LiHe⁴⁺ at a bond length of 1.5, 2sσ state: a lower bound for an excited state, by cutting at its nodes

An electron moves around two fixed nuclei on the z axis: A, of charge 3, at z = −0.75, and B, of charge 2, at z = 0.75. Its distances are a from A and b from B. In atomic units, without the constant Coulomb energy between A and B,
  H = −∇²/2 + V, with V = −3/a − 2/b.
Use the prolate spheroidal coordinates λ = 2(a + b)/3 and μ = 2(a − b)/3, and let p = λ² − μ², so that λ ≥ 1, −1 ≤ μ ≤ 1 and V = 4μ/(3p) − 20λ/(3p). The eigenfunctions with angular momentum 0 about the axis can be taken to be a function of λ times a function of μ. E is the energy of the one with one node in λ and no nodes in μ, named here by its united-atom limit. Numerically, E ≈ −1.94797 (computed). The task is to prove E ≥ −1.95 without a basis set.

On functions of λ and μ, 1.125p(H + 1.95) acts as the sum of
  L = −(λ² − 1)∂²/∂λ² − 2λ∂/∂λ + 2.19375λ² − 7.5λ and
  M = −(1 − μ²)∂²/∂μ² + 2μ∂/∂μ + 1.5μ − 2.19375μ².
Let F be L's eigenvalue with one node, and G be M's with no nodes. If −1.95 is replaced by a higher energy, F + G falls, because p > 0, and it vanishes at E. So the claim is that F + G ≥ 0. Numerically F ≈ 1.30403 and G ≈ −1.29476, so the two lower bounds can afford to lose 0.00927 between them.

To bound an eigenvalue with n nodes, cut the range at any n points. Vanishing there is n conditions, so by the min–max principle the eigenvalue is at least the lowest of the pieces' own lowest eigenvalues, for functions that vanish at the cuts. Nothing is lost if the cuts are at the true nodes. By Barta's inequality, a piece's lowest eigenvalue is at least the infimum of w = Lφ/φ, or Mφ/φ, for any smooth φ that is positive inside it. Take φ to be exp(−S) times a factor that vanishes at the cuts, with separate coefficients in S on each piece. Each round works on one variable, and first tries moving its cuts, if any are free to move. If there are none, or that wins back too little of the loss, it adds a term instead. The terms to try are drawn at random from a short list, with some constants sized from the computed mean of λ on its outermost piece. They are judged by the total over the pieces, since moving the cuts can share out a gain. Optimized values are only computed. The losses come from the printed numbers, as does the final percentage, which is rounded up.

A hydrogen-like 2s orbital with this energy has its radial node at r ≈ 0.506. At that distance from the axis in the midplane, λ = √(1 + 16r²/9), so first cut at λ = 1.2. With only λ in S, some piece has no bound (computed), so include ln(λ) too.
On 1 ≤ λ ≤ 1.2, with φ = (1.2 − λ) exp(−αλ − β ln(λ)),
  w = −β(λ² − 1)/λ² + 2β + (2α − 7.5)λ + 2.19375λ² − 2β(λ² − 1)/(λ(1.2 − λ)) − 2α(λ² − 1)/(1.2 − λ) + 2λ/(1.2 − λ) − (β/λ + α)²(λ² − 1).
The best choice is α ≈ 3.30 and β ≈ −0.736, for which inf w ≈ 9.8.
On λ ≥ 1.2, with φ = (λ − 1.2) exp(−αλ − β ln(λ)),
  w = −β(λ² − 1)/λ² + 2β + (2α − 7.5)λ + 2.19375λ² + 2β(λ² − 1)/(λ(λ − 1.2)) + 2α(λ² − 1)/(λ − 1.2) − 2λ/(λ − 1.2) − (β/λ + α)²(λ² − 1).
The best choice is α ≈ 0.253 and β ≈ 2.97, for which inf w ≈ −3.4.

μ needs no cut.
On −1 ≤ μ ≤ 1, with φ = exp(−αμ),
  w = −α²(1 − μ²) + (1.5 − 2α)μ − 2.19375μ².
The best choice is α ≈ 0.750, for which inf w ≈ −2.19.

Round 1. The bounds lose 4.7 on F and 0.90 on G, so work on F. The lowest piece is λ ≥ 1.2. A piece's level rises as it shrinks, so adjust the cut numerically, towards equal bounds. Rounded, the new cut is at λ = 1.4764, and inf w on the pieces is 1.2792 and 1.2786.

Round 2. The bounds lose 0.025 on F and 0.90 on G, so work on G. The best S is about 0.75μ, for which w is −1.88, −0.97, −0.56, −0.82 and −1.61 at μ = −0.9, −0.5, 0, 0.4 and 0.8. Try another term in S:
  term | inf w
  ln(1 + μ²) | −1.4412
  ln(2 − μ) | −1.3103
  1/(2 − μ) | −1.3438
  ln(2 + μ) | −1.6187
  μ⁶ | −1.7581
Keep ln(2 − μ), so that S = αμ + β ln(2 − μ).

Round 3. The bounds lose 0.025 on F and 0.016 on G, so work on F. An attempt to move the cut gains little. The piece whose bound is furthest below its own computed level is λ ≥ 1.4764, where the best S is about 1.4262λ − 0.258 ln(λ), for which w is 1.367, 1.334, 1.279, 1.819 and 6.869 at λ = 1.5, 2, 2.8, 4.9 and 9.1. Try another term in S:
  term | inf w on each piece
  ln(1 + λ) | 1.2813, 1.3215
  1/(1 + λ) | 1.2812, 1.2887
  ln(3 + λ) | 1.2812, 1.3085
  1/λ | 1.2813, 1.3195
Keep ln(1 + λ), which has the highest total, so that S = αλ + β ln(λ) + γ ln(1 + λ).

Round 4. The bounds lose 0.023 on F and 0.016 on G, so work on F. The lowest piece is 1 ≤ λ ≤ 1.4764. A piece's level rises as it shrinks, so adjust the cut numerically, towards equal bounds. Rounded, the new cut is at λ = 1.47475, and inf w on the pieces is 1.30331 and 1.30318.

Round 5. The bounds lose 0.00085 on F and 0.016 on G, so work on G. The best S is about 1.765μ + 1.69 ln(2 − μ), for which w is −1.303, −1.302, −1.269, −1.294 and −1.243 at μ = −0.9, −0.5, 0, 0.4 and 0.8. Try another term in S:
  term | inf w
  μ³ | −1.3030
  μ⁴ | −1.3027
  ln(1 + μ²) | −1.3000
  1/(2 − μ) | −1.3103
  1/(2 + μ) | −1.3043
Keep ln(1 + μ²), so that S = αμ + β ln(2 − μ) + γ ln(1 + μ²).

The bounds are now about 1.30318 and −1.29996, whose sum is safely positive. So it is enough to prove F ≥ 1.302 and G ≥ −1.302. On each piece, try subsets of the terms, and keep the fewest that leave room for rounding. Round their coefficients one at a time, optimizing the rest again. With these rounded coefficients, each piece's inequality is one for a polynomial on an interval, and is proved by Bernstein subdivision:
  1 ≤ λ ≤ 1.47475: φ = (1.47475 − λ) exp(−S) with S = 1.493λ − 0.59 ln(1 + λ) gives w ≥ 1.302
  λ ≥ 1.47475: φ = (λ − 1.47475) exp(−S) with S = 1.481λ − 0.029 ln(λ) − 0.51 ln(1 + λ) gives w ≥ 1.302
  −1 ≤ μ ≤ 1: φ = exp(−S) with S = 1.638μ + 1.43 ln(2 − μ) − 0.036 ln(1 + μ²) gives w ≥ −1.302
Hence F + G ≥ 0, and E ≥ −1.95, which is within 0.11% of the computed E.